Which operators carry a lower bound: 3 electrons in 5 orbitals of BeN at 2.50 Å

BeN, with its nuclei 2.50 Å apart along z. We keep 3 electrons in 5 localized ROHF/cc-pVDZ orbitals of the doublet, and freeze the other 8. Filled in the mean field: 1 = s(Be). Half filled: 2 = py(N). Empty: 3 = py(Be), 4 = px(Be), 5 = pz(Be).

Let a_p and b_p remove an up and a down electron from orbital p, and E_pq = a_p†a_q + b_p†b_q. Then H = Σ h_pq E_pq + ½ Σ (pq|rs) (E_pq E_rs − δ_qr E_ps) is defined by these rounded integrals, with h_pq = h_qp and (pq|rs) = (qp|rs) = (rs|pq). Any others are set to zero. That can drop small repulsion integrals. With that and the rounding, this H is only a model of the active space. Energies are in millihartree.
h11 = −908, h22 = −978, h33 = −711, h44 = −713, h55 = −720, h15 = −64, h23 = −5
(11|11) = 340, (11|22) = 234, (11|33) = 336, (11|44) = 336, (11|55) = 344, (22|22) = 693, (22|33) = 197, (22|44) = 197, (22|55) = 219, (33|33) = 365, (33|44) = 326, (33|55) = 332, (44|44) = 364, (44|55) = 331, (55|55) = 375
(12|12) = 4, (13|13) = 68, (14|14) = 67, (15|15) = 71, (23|23) = 5, (25|25) = 3, (34|34) = 19, (35|35) = 20, (45|45) = 20
(11|15) = 15, (11|23) = 6, (22|15) = 49, (22|23) = −42, (33|15) = 5, (33|23) = 9, (44|15) = 5, (44|23) = 7, (55|23) = 6
(12|13) = 6, (12|35) = 2, (13|25) = 3, (25|35) = 2

E₀ is the lowest energy of this finite-basis H for 3 electrons with total spin 1/2. ⟨H⟩ is linear in the moments γ_pq = ⟨E_pq⟩ and Γ(pq|rs) = ⟨E_pq E_rs⟩ − δ_qr γ_ps, the spin-free one- and two-electron reduced density matrices (RDMs). As H is real, we can take the state to be real, with γ_pq = γ_qp and Γ(pq|rs) = Γ(rs|pq) = Γ(qp|sr). Minimizing ⟨H⟩ over all values of the moments that meet a chosen set of necessary conditions is a semidefinite program, and gives a lower bound (the variational 2-RDM method, or bootstrap).

Our operators are the excitations E_pq, the triplet excitations M_pq = √6 b_p†a_q, the singlet pairs S_pq = b_q a_p + b_p a_q, the triplet pairs T_pq = √6 a_q a_p, the hole pairs S† and T†, and c_p = √2 a_p and c†. The square roots only clear fractions. Averaging a state over all directions of its spin leaves γ and Γ unchanged, so we always do so, for trial states too. Then γ and Γ determine the averages of our operators' products. Normal ordering gives
⟨E_pq†E_rs⟩ = δ_pr γ_qs + Γ(qp|rs)
⟨M_pq†M_rs⟩ = 3δ_pr γ_qs − Γ(qp|rs) − 2Γ(qs|rp)
⟨S_pq†S_rs⟩ = Γ(pr|qs) + Γ(ps|qr)
⟨T_pq†T_rs⟩ = Γ(pr|qs) − Γ(ps|qr)
For holes, add 2δ_pq w_rs + 2δ_rs w_pq − δ_ps w_rq − δ_rq w_ps to each Γ(pq|rs), where w = δ − γ.

The N-representability conditions that we impose are:
- Sum rules, two for the number of electrons and one for the total spin: R = Σ γ_pp − 3, R_pq = Σ_r Γ(pq|rr) − 2γ_pq and V = Σ Γ(pq|qp) are zero.
- Box bounds: 0 ≤ γ_pp ≤ 2, 0 ≤ Γ(pp|qq) ≤ 4, and any other γ is within ±1 and Γ within ±2.
- ⟨A†A⟩ ≥ 0 for each single operator A above.
- The square O†O has ⟨O†O⟩ ≥ 0 for every real combination O of the operators in a chosen basis, so that their moment matrix ⟨A†B⟩ is positive semidefinite. It has a block for each type of operator, and the constant 1 counts as type E. Complete blocks give the P (S, T), Q (S†, T†) and G (E, M) conditions.

This H is small enough to diagonalize, so we do that first. To make a trial state, we take the main kets of the exact lowest state, and optimize and round their amplitudes. This trial state, which we don't normalize, gives an upper bound. In its kets, pq creates the singlet pair a_p†b_q† + a_q†b_p†, pp creates a_p†b_p†, and a lone p creates a_p†.
ψ = 100|11 2⟩ − 17|33 2⟩ − 16|44 2⟩ − 16|55 2⟩ + 3|22 3⟩ − |15 2⟩
Its energy is U ≈ −2023.310, and its correlation energy, counted from its first ket, is 33. The orbitals hold 1.85, 1.00, 0.05, 0.05 and 0.05 electrons. By the gap we mean U minus the lower bound, and by a gain or loss a rise or fall of the lower bound. We also use E₀ to judge our progress and decide when to stop.

We start with all 111 operators in the basis. The bound is then −2023.597, and the gap is 0.287. Adding the T1 and T2 conditions as well, ⟨O†O + OO†⟩ ≥ 0 for every cubic O, would leave 0.052. The question is which of our operators the bound needs, if we let the gap grow to a limit of about 12. Choices are made before rounding, and ties or very near ties are broken arbitrarily. Gains, losses and computed bounds follow from the rounded gaps, so a very small gain or loss shows as zero. Moments, matrix entries, weights and other diagnostics are each rounded from unrounded values, so they can disagree in the last digits, or show as zero when small. Numbers are computed in floating point unless they are called proved. Proved bounds are rounded outwards, and the windows between them come from the printed numbers, as do percentages. By the minimizer we mean the optimal moments, taken near their analytic centre if they aren't unique.

Leaving aside the smallest blocks:
block | operators | gap without it | gap with no other block
E | 26 | 0.772 | 31.9
M | 25 | 0.579 | 106.1
S | 15 | 11.84 | 346
S† | 15 | 0.356 | 451
T | 10 | 0.318 | 1183
T† | 10 | 0.287 | 1074

The dual solution is a certificate: it writes ⟨H⟩ as the bound plus nonnegative terms, such as weighted squares. A term's slack is its value in ψ, so the slacks add up to the gap and show where the bound, or ψ, falls short. In a tight certificate, an operator's square can therefore have a large weight only if the operator nearly annihilates ψ. A certificate's split into squares isn't unique, so squares that we quote in different places can come from different splits.

These are some of the certificate's main squares:
weight | operator | slack
83 | S44 + 0.18 S11 + 0.06 S55 + 0.06 S33 + … | 0.0001
76 | E15 − 0.35 E55 − 0.35 E33 + 0.69 + … | 0.01
73 | S22 − 0.3 S23 + … | 0.01
68 | S33 + 0.19 S11 + 0.13 S23 + 0.11 S55 + … | 0.03
35 | E13 + 0.41 E35 − 0.39 E53 + 0.17 E31 + … | 0.04
25 | M15 + 0.23 M33 − 0.16 M51 − 0.03 M55 + … | 0.02
22 | E14 + 0.16 E41 + … | <0.0001
22 | S55 + 0.16 S11 + 0.05 S23 | 0.003
2.2 | M13 − 0.17 M31 + 0.13 M35 + 0.12 M53 + … | 0.001
To see why S44 and S11 go together, note that S44|44 2⟩ = S11|11 2⟩. These kets have amplitudes −16 and 100 in ψ, so they cancel in S44 + 0.16 S11. Its square averages to 0 in ψ, against 0.095 for S44 alone.
Since E15 takes an electron from the nearly empty pz(Be), it nearly annihilates ψ, and its square averages to only 0.048 there.
Note that S33|33 2⟩ = S11|11 2⟩. These kets have amplitudes −17 and 100 in ψ, so they cancel in S33 + 0.17 S11. Its square averages to 0 in ψ, against 0.11 for S33 alone.

Losses from leaving out sum rules instead: the R_pp → 0.195; the other R_pq → 0.000; the spin rules → 0.091; all but R → 0.297.

We first remove the whole of blocks S†, T, T†, c and c†, which leaves a gap of 0.389. We then try removing each operator in turn, and drop E22, E24, E34, E35, E42, E43, E45, E52, E53, E54, M12, M14, M24, M25, M34, M35, M41, M42, M43, M45, M52, M53, M54, M55, S12, S14 and S45, which add little. That leaves a gap of 0.435. From here we remove one operator at a time. Removing an operator is like adding an infinite ε to its diagonal entry in the moment matrix. As ε grows, the bound falls at the rate Z, the operator's diagonal entry in the certificate's Gram matrix. But Z shrinks as other operators take over, at first over the range r = −Z/(dZ/dε). So Zr is a rough guide to the loss. It is usually too low, and far too low if the others can't take over fully. One extra solve gives Z and r for every operator, from the interior-point solver's Hessian on the central path at a barrier weight of gap/200. The first time, we try every removal by solving again. After that we try the four with the least Zr, five at random, and those that lost least when last tried. We take the one that loses least, and the tables show it with a random sample of the others that we tried.

Next we remove E21, which leaves a gap of 0.450.

With 38 operators left, the gap is 0.450. We try 13 removals, and show 6.
operator | Z | r | Zr | loss
E12 | 0.70 | 0.033 | 0.023 | 0.061
E14 | 40 | 0.0014 | 0.056 | 0.072
E23 | 1.4 | 0.0077 | 0.011 | 0.175
M13 | 20 | 0.0063 | 0.13 | 0.073
M31 | 0.55 | 0.21 | 0.12 | 0.073
S22 | 56 | 0.0043 | 0.24 | 14.37
We remove E12, which moves an electron from py(N) to s(Be).
The new minimizer has Γ(12|21) = −1.001 (−0.92 in ψ; coefficient 4 in ⟨H⟩, counting every term with this moment), Γ(12|31) = −0.037 (0.00 in ψ; coefficient 12 in ⟨H⟩), γ11 = 1.85, γ22 = 1.002, γ23 = 0.007, γ33 = 0.054, Γ(12|13) = −0.03, Γ(13|13) = −0.31 and Γ(13|31) = 0.000. For O = E12 + E13 + 0.2 E31,
⟨O†O⟩ = [γ22 + Γ(12|21)] + [γ33 + Γ(13|31)] + 0.04[γ11 + Γ(13|31)] + 2[γ23 + Γ(12|31)] + 0.4Γ(12|13) + 0.4Γ(13|13) = 0.001 + 0.054 + 0.074 − 0.060 − 0.012 − 0.124 = −0.067, against 0.077 in ψ.

With 37 operators left, the gap is 0.511. We try 13 removals, and show 7.
operator | Z | r | Zr | loss
1 | 406 | 0.00015 | 0.061 | 3.35
E31 | 0.19 | 0.15 | 0.029 | 0.121
E41 | 0.91 | 0.10 | 0.091 | 0.093
M13 | 21 | 0.0054 | 0.11 | 0.064
M21 | 0.030 | 1.9 | 0.057 | 0.064
M31 | 0.60 | 0.18 | 0.11 | 0.064
M51 | 1.1 | 0.50 | 0.55 | 1.762
We remove M13, which moves an electron from py(Be) to s(Be) and flips its spin.
The new minimizer has Γ(11|33) = 0.0028 (0.0000 in ψ) and Γ(12|13) = −0.041 (−0.028 in ψ; coefficient 12 in ⟨H⟩). For A = M13, B = M31 and C = M21,
⟨A†A⟩ = 3γ33 − 2Γ(11|33) − Γ(13|31) = 0.1535
⟨A†B⟩ = −3Γ(13|13) = 0.924, ⟨B†B⟩ = 3γ11 − 2Γ(11|33) − Γ(13|31) = 5.55
⟨A†C⟩ = −3Γ(12|13) = 0.122, ⟨B†C⟩ = −2Γ(11|23) − Γ(12|31) = −0.04, ⟨C†C⟩ = 3γ11 − 2Γ(11|22) − Γ(12|21) = 2.83
So O = A − 0.17B − 0.05C has ⟨O†O⟩ = −0.0061, against 0.0011 in ψ.

Next we remove these, with the gap after each: M21 → 0.575; M31 → 0.575.

With 34 operators left, the gap is 0.575. We try 9 removals, and show 6.
operator | Z | r | Zr | loss
1 | 533 | 0.00022 | 0.12 | 3.46
E13 | 6.6 | 0.0053 | 0.035 | 4.00
E31 | 0.20 | 0.17 | 0.034 | 0.128
E32 | 0.024 | 2.9 | 0.070 | 0.244
M44 | 27 | 0.0016 | 0.043 | 0.474
S13 | 13 | 0.0039 | 0.051 | 0.042
We remove S13, which takes a singlet pair from s(Be) and py(Be).
The new minimizer has Γ(15|32) = −0.011 (0.000 in ψ; coefficient 0 in ⟨H⟩), Γ(25|52) = −0.044 (−0.024 in ψ; coefficient 3 in ⟨H⟩), Γ(11|33) = 0.003, Γ(12|35) = −0.003, Γ(13|31) = −0.003 and Γ(22|55) = 0.048. For O = S13 + 0.9 S25,
⟨O†O⟩ = [Γ(11|33) + Γ(13|31)] + 0.81[Γ(22|55) + Γ(25|52)] + 1.8[Γ(12|35) + Γ(15|32)] = 0.000 + 0.003 − 0.025 = −0.022, against 0.019 in ψ.

With 33 operators left, the gap is 0.617. We try 12 removals, and show 8.
operator | Z | r | Zr | loss
E14 | 33 | 0.0018 | 0.059 | 0.058
E31 | 0.26 | 0.14 | 0.036 | 0.105
E41 | 0.85 | 0.067 | 0.057 | 0.058
M32 | 0.059 | 15 | 0.89 | 1.833
S24 | 0.92 | 0.16 | 0.15 | 0.440
S25 | 0.40 | 0.057 | 0.023 | 8.17
S33 | 85 | 0.16 | 14 | 91.9
S35 | 16 | 0.0021 | 0.034 | 8.17
We remove E14, which moves an electron from px(Be) to s(Be). That makes the constant matter more: its loss rises from 4.03 to 5.77.
The new minimizer has Γ(14|41) = −0.0048 (0.000 in ψ; coefficient 67 in ⟨H⟩), γ11 = 1.85, γ44 = 0.0481 and Γ(14|14) = −0.296. For O = E14 + 0.16 E41,
⟨O†O⟩ = [γ44 + Γ(14|41)] + 0.0256[γ11 + Γ(14|41)] + 0.32Γ(14|14) = 0.0433 + 0.0472 − 0.0947 = −0.0042, against less than 0.00001 in ψ.

Next we remove E41, which leaves a gap of 0.675.

With 31 operators left, the gap is 0.675. We try 14 removals, and show 9.
operator | Z | r | Zr | loss
E13 | 7.2 | 0.0035 | 0.025 | 4.02
E25 | 0.27 | 0.057 | 0.015 | 4.02
E31 | 0.22 | 0.12 | 0.026 | 0.105
E32 | 0.032 | 3.5 | 0.11 | 0.399
M22 | 0.044 | 11 | 0.48 | 0.469
M32 | 0.059 | 15 | 0.89 | 1.809
M44 | 36 | 0.0045 | 0.16 | 1.124
S11 | 6.1 | 5.7 | 35 | 166.1
S24 | 1.2 | 0.12 | 0.14 | 0.867
We remove E31, which moves an electron from s(Be) to py(Be).
The new minimizer has Γ(13|52) = −0.068 (0.00 in ψ; coefficient 6 in ⟨H⟩), γ11 = 1.85, γ33 = 0.054, γ55 = 0.05, Γ(13|13) = −0.31, Γ(13|25) = −0.07, Γ(13|31) = −0.004 and Γ(25|52) = 0.05. For O = E13 + 0.6 E25 + 0.2 E31,
⟨O†O⟩ = [γ33 + Γ(13|31)] + 0.36[γ55 + Γ(25|52)] + 0.04[γ11 + Γ(13|31)] + 1.2Γ(13|52) + 0.4Γ(13|13) + 0.24Γ(13|25) = 0.050 + 0.036 + 0.074 − 0.082 − 0.124 − 0.017 = −0.063, against 0.011 in ψ.

With 30 operators left, the gap is 0.780. We try 10 removals, and show 8.
operator | Z | r | Zr | loss
E32 | 0.038 | 3.2 | 0.12 | 0.439
E33 | 168 | 0.0026 | 0.44 | 177.2
M22 | 0.043 | 8.4 | 0.36 | 0.413
S11 | 6.2 | 10 | 62 | 281.0
S24 | 1.3 | 0.10 | 0.13 | 0.893
S25 | 0.26 | 0.19 | 0.049 | 8.14
S35 | 20 | 0.0041 | 0.082 | 8.14
S55 | 9.5 | 0.012 | 0.11 | 96.2
We remove M22, which flips the spin in py(N).
The new minimizer has Γ(23|32) = 0.05 (−0.03 in ψ; coefficient 5 in ⟨H⟩) and Γ(33|33) = 0.0554 (0.0535 in ψ). For A = M33 and B = M22,
⟨A†A⟩ = 3γ33 − 3Γ(33|33) = 0.0006
⟨A†B⟩ = −Γ(22|33) − 2Γ(23|32) = −0.145, ⟨B†B⟩ = 3γ22 − 3Γ(22|22) = 2.99
So O = A + 0.05B has ⟨O†O⟩ = −0.0064, against 0.010 in ψ.

With 29 operators left, the gap is 1.193. We try 12 removals, and show 8.
operator | Z | r | Zr | loss
E25 | 2.2 | 0.040 | 0.088 | 3.99
E32 | 0.042 | 3.3 | 0.14 | 0.496
E51 | 1.3 | 0.19 | 0.25 | 1.149
S15 | 66 | 0.0029 | 0.19 | 8.18
S24 | 1.0 | 0.26 | 0.26 | 0.921
S34 | 123 | 0.0038 | 0.47 | 0.921
S35 | 18 | 0.0013 | 0.023 | 8.14
S44 | 91 | 6.2 | 564 | 202.9
We remove E32, which moves an electron from py(N) to py(Be).
The new minimizer has Γ(15|23) = 0.32 (0.00 in ψ; coefficient 0 in ⟨H⟩), γ11 = 1.85, γ22 = 1.00, γ55 = 0.047, Γ(15|15) = −0.29, Γ(15|32) = −0.06, Γ(15|51) = 0.000 and Γ(23|32) = 0.05. For O = E15 − 0.3 E32 + 0.1 E51,
⟨O†O⟩ = [γ55 + Γ(15|51)] + 0.09[γ22 + Γ(23|32)] + 0.01[γ11 + Γ(15|51)] − 0.6Γ(15|23) + 0.2Γ(15|15) − 0.06Γ(15|32) = 0.047 + 0.095 + 0.019 − 0.192 − 0.058 + 0.004 = −0.085, against 0.095 in ψ.

With 28 operators left, the gap is 1.689. We try 11 removals, and show 5.
operator | Z | r | Zr | loss
E25 | 2.3 | 0.040 | 0.092 | 3.98
E51 | 1.2 | 0.20 | 0.24 | 6.60
M44 | 30 | 0.0061 | 0.18 | 0.919
S11 | 6.6 | 5.9 | 39 | 280.3
S24 | 1.3 | 0.19 | 0.25 | 0.789
We remove S24, which takes a singlet pair from py(N) and px(Be).
The new minimizer has Γ(23|44) = −0.094 (0.00 in ψ; coefficient 14 in ⟨H⟩), Γ(22|44) = 0.03, Γ(24|42) = 0.03, Γ(24|43) = 0.044, Γ(33|44) = 0 and Γ(34|43) = 0. For O = S34 + 0.5 S24,
⟨O†O⟩ = [Γ(33|44) + Γ(34|43)] + 0.25[Γ(22|44) + Γ(24|42)] + [Γ(23|44) + Γ(24|43)] = 0.000 + 0.015 − 0.050 = −0.035, against 0.0059 in ψ.

Next we remove S34, which leaves a gap of 2.478.

With 26 operators left, the gap is 2.478. We try 12 removals, and show 7.
operator | Z | r | Zr | loss
E13 | 0.83 | 0.12 | 0.10 | 3.97
E15 | 27 | 0.0044 | 0.12 | 20.10
E33 | 193 | 0.0079 | 1.5 | 177.1
E55 | 219 | 0.0077 | 1.7 | 1.90
M44 | 33 | 0.015 | 0.50 | 0.130
M51 | 1.0 | 1.1 | 1.1 | 1.81
S25 | 0.60 | 0.047 | 0.028 | 8.07
We remove M44, which flips the spin in px(Be).
The new minimizer has Γ(23|44) = −0.095 (0.00 in ψ; coefficient 14 in ⟨H⟩), Γ(23|32) = 0.06 (−0.03 in ψ; coefficient 5 in ⟨H⟩), γ33 = 0.062, γ44 = 0.051, Γ(22|33) = 0.06, Γ(24|43) = 0 and Γ(44|44) = 0.051. For O = M44 − 0.9 M23,
⟨O†O⟩ = [3γ44 − 3Γ(44|44)] + 0.81[3γ33 − 2Γ(22|33) − Γ(23|32)] + 1.8[Γ(23|44) + 2Γ(24|43)] = 0.000 + 0.005 − 0.171 = −0.166, against 0.065 in ψ.

With 25 operators left, the gap is 2.608. We try 11 removals, and show 8.
operator | Z | r | Zr | loss
E55 | 218 | 0.0088 | 1.9 | 2.11
M23 | 8.6 | 0.076 | 0.65 | 12.76
M32 | 0.070 | 7.6 | 0.53 | 1.18
M33 | 20 | 0.0050 | 0.10 | 2.34
M51 | 1.0 | 1.1 | 1.1 | 1.80
S25 | 0.61 | 0.048 | 0.029 | 8.06
S33 | 79 | 2.2 | 174 | 203.5
S44 | 87 | 2.2 | 191 | 202.0
We remove M32, which moves an electron from py(N) to py(Be) and flips its spin.
The new minimizer has Γ(13|25) = −0.42 (0.00 in ψ; coefficient 6 in ⟨H⟩). For A = M15, B = M32 and C = M51,
⟨A†A⟩ = 3γ55 − 2Γ(11|55) − Γ(15|51) = 0.13
⟨A†B⟩ = −2Γ(13|25) − Γ(15|23) = 0.66, ⟨B†B⟩ = 3γ22 − 2Γ(22|33) − Γ(23|32) = 2.88
⟨A†C⟩ = −3Γ(15|15) = 0.85, ⟨B†C⟩ = −2Γ(12|35) − Γ(15|32) = 0.10, ⟨C†C⟩ = 3γ11 − 2Γ(11|55) − Γ(15|51) = 5.51
So O = A − 0.2B − 0.1C has ⟨O†O⟩ = −0.13, against 0.14 in ψ.

With 24 operators left, the gap is 3.79. We try 11 removals, and show 7.
operator | Z | r | Zr | loss
E15 | 34 | 0.0021 | 0.071 | 21.05
E33 | 175 | 0.013 | 2.3 | 177.0
E55 | 205 | 0.013 | 2.7 | 2.31
M15 | 32 | 0.010 | 0.32 | 8.21
M33 | 18 | 0.0046 | 0.083 | 1.86
S25 | 0.53 | 0.080 | 0.042 | 8.08
S35 | 23 | 0.0030 | 0.069 | 8.08
We remove M33, which flips the spin in py(Be).
The new minimizer has Γ(23|33) = 0.061 (0.00 in ψ; coefficient 18 in ⟨H⟩), γ33 = 0.073, Γ(22|33) = 0.07, Γ(23|32) = 0.03 and Γ(33|33) = 0.07. For O = M33 + 0.9 M23,
⟨O†O⟩ = [3γ33 − 3Γ(33|33)] + 0.81[3γ33 − 2Γ(22|33) − Γ(23|32)] − 5.4Γ(23|33) = 0.01 + 0.04 − 0.33 = −0.28, against 0.042 in ψ.

With 23 operators left, the gap is 5.65. We try 11 removals, and show 7.
operator | Z | r | Zr | loss
1 | 836 | 0.0089 | 7.4 | 7.70
E13 | 1.0 | 0.13 | 0.13 | 3.94
E44 | 206 | 0.039 | 8.0 | 177.9
E55 | 214 | 0.028 | 6.0 | 2.46
S23 | 8.2 | 0.11 | 0.90 | 40.0
S35 | 25 | 0.0030 | 0.075 | 8.06
S55 | 35 | 0.010 | 0.35 | 96.7
We remove E55, which counts the electrons in pz(Be). That makes E51 matter more: its loss rises from 6.64 to 12.53.

With 22 operators left, the gap is 8.11. We try 9 removals, and show 5.
operator | Z | r | Zr | loss
E11 | 5.9 | 0.43 | 2.5 | 8.11
E13 | 1.8 | 0.085 | 0.15 | 3.86
E23 | 7.8 | 0.23 | 1.8 | 30.4
E25 | 1.0 | 0.15 | 0.15 | 3.86
S11 | 8.8 | 8.7 | 77 | 276.8
We remove E13, which moves an electron from py(Be) to s(Be).
The new minimizer has Γ(13|52) = −1.99 (0.00 in ψ; coefficient 6 in ⟨H⟩), γ33 = 0.08, γ55 = 0.05, Γ(13|31) = −0.04 and Γ(25|52) = 0.05. For O = E13 + E25,
⟨O†O⟩ = [γ33 + Γ(13|31)] + [γ55 + Γ(25|52)] + 2Γ(13|52) = 0.04 + 0.10 − 3.98 = −3.84, against 0.08 in ψ.

Next we remove E25, which leaves a gap of 11.97.

Every removal that we try now would take the gap past our limit, so we stop. A check of all the removals shows that the cheapest, of M15, would raise it to 19.87. We end with these 20 operators, for which the bound is −2035.28 and the gap is 11.97:
Block E: 1, E11, E15, E23, E33, E44, E51
Block M: M11, M15, M23, M51
Block S: all but S12, S13, S14, S24, S34 and S45

Losses don't add. Two operators that can stand in for each other lose more together than the sum, and two that need each other lose less. We try a random 40 of the 112 pairs that share an orbital or a block. These are the three that lose most relative to the sum, the two that lose least, and two more at random:
A | B | without A | without B | without both
1 | E11 | 11.03 | 8.12 | 11.82
E11 | E15 | 8.12 | 50.3 | 85.5
E11 | M11 | 8.12 | 26.7 | 55.3
E11 | M51 | 8.12 | 10.19 | 20.2
M51 | S15 | 10.19 | 211.6 | 221.9
S22 | S23 | 207.3 | 231.0 | 254.9
S23 | S35 | 231.0 | 8.23 | 246.9

For comparison, a greedy search upwards from an empty basis picks these, with the gap after each: S22 and S23 → 999; S11, S33, S44 and S55 → 439; S15 → 363; M21 and M25 → 212.4; T12 and T25 → 146.0; E12 and E13 → 111.0; E52 → 80.5; E53 → 65.8; E31 → 59.8; E21 → 56.1; E25 → 52.6; S12 and S25 → 48.1.

For a proof in whole numbers, we take the conditions that we chose, and leave out operators or split blocks wherever that loses little. We then search for whole numbers near their sum-of-squares certificate for 4⟨H⟩, by lattice reduction and simulated annealing, having found nothing good enough for 2⟨H⟩. Each Gram matrix Z below is given by its lower triangle. It is positive semidefinite, since in Gaussian elimination every pivot is positive, and so Σ Z_AB ⟨A†B⟩ ≥ 0.

E15: 404
1: 210 149
E44: −148 −96 77
E33: −151 −88 59 61
E11: −100 −71 47 42 34
E23: −4 12 12 −4 −4 30
E51: 69 35 −28 −25 −17 −6 13
Pivots: 404, 40, 14, 2.2, 0.04, 1.5, 0.13

M23: 56
M15: −4 42
M11: −12 −3 3
M51: −6 −7 2 2
Pivots: 56, 42, 0.07, 0.02

S44: 353
S33: 19 272
S22: 0 5 271
S15: 0 0 0 134
S55: 20 20 3 −98 116
S23: 0 12 −92 8 4 76
S11: 67 68 4 −11 26 12 33
Pivots: 353, 271, 271, 134, 42, 41, 0.09

S35: 64
S25: 8 3
Pivots: 64, 2

Single squares, with |O|² = O†O: 160|M44|² + 102|M33|² + 64|S45|² + 60|S34|² + 252|S14|² + 256|S13|² + 203|S22†|² + 7|T25|² + 16|T24|² + 46|T23|² + 239|T15|²
Sum rules: −2390 R + 581 R11 + 392 R15 + 355 R22 + 32 R23 + 423 R33 + 417 R44 + 510 R55 + 8 V
Subtract the averages of all these from 4⟨H⟩. For example, these coefficients of 4⟨H⟩ split as follows:
γ15: −512 = 290 (E) − 18 (M) − 784 (sum rules)
Γ(11|15): 120 = −234 (E) + 6 (M) − 44 (S) + 392 (sum rules)
Γ(12|21): 16 = 16 (sum rules)
Γ(13|13): 272 = 272 (S)
Γ(14|14): 268 = 268 (S)
Γ(15|15): 284 = 138 (E) + 42 (M) + 104 (S)
Γ(15|22): 392 = 392 (sum rules)
Γ(34|34): 76 = 76 (S)
Γ(35|35): 80 = 80 (S)
Γ(45|45): 80 = 80 (S)
The remainder is −8131 + 3γ33 + 7γ44 + 8Γ(13|52) + 75Γ(22|22) + Γ(22|55) + 286Γ(33|44) + 331Γ(33|55) + 333Γ(44|55), which by the box bounds is at least −8147.
So E₀ ≥ −8147/4. The computed bound was −2035.28, so this shorter proof gives up 1.47.

With the trial state, we have proved −2036.75 ≤ E₀ ≤ −2023.30, a window of 13.45, or 41% of ψ's correlation energy. Our earlier diagonalization gave E₀ ≈ −2023.36, so the lower bound is off by 13.39 and the upper by 0.06.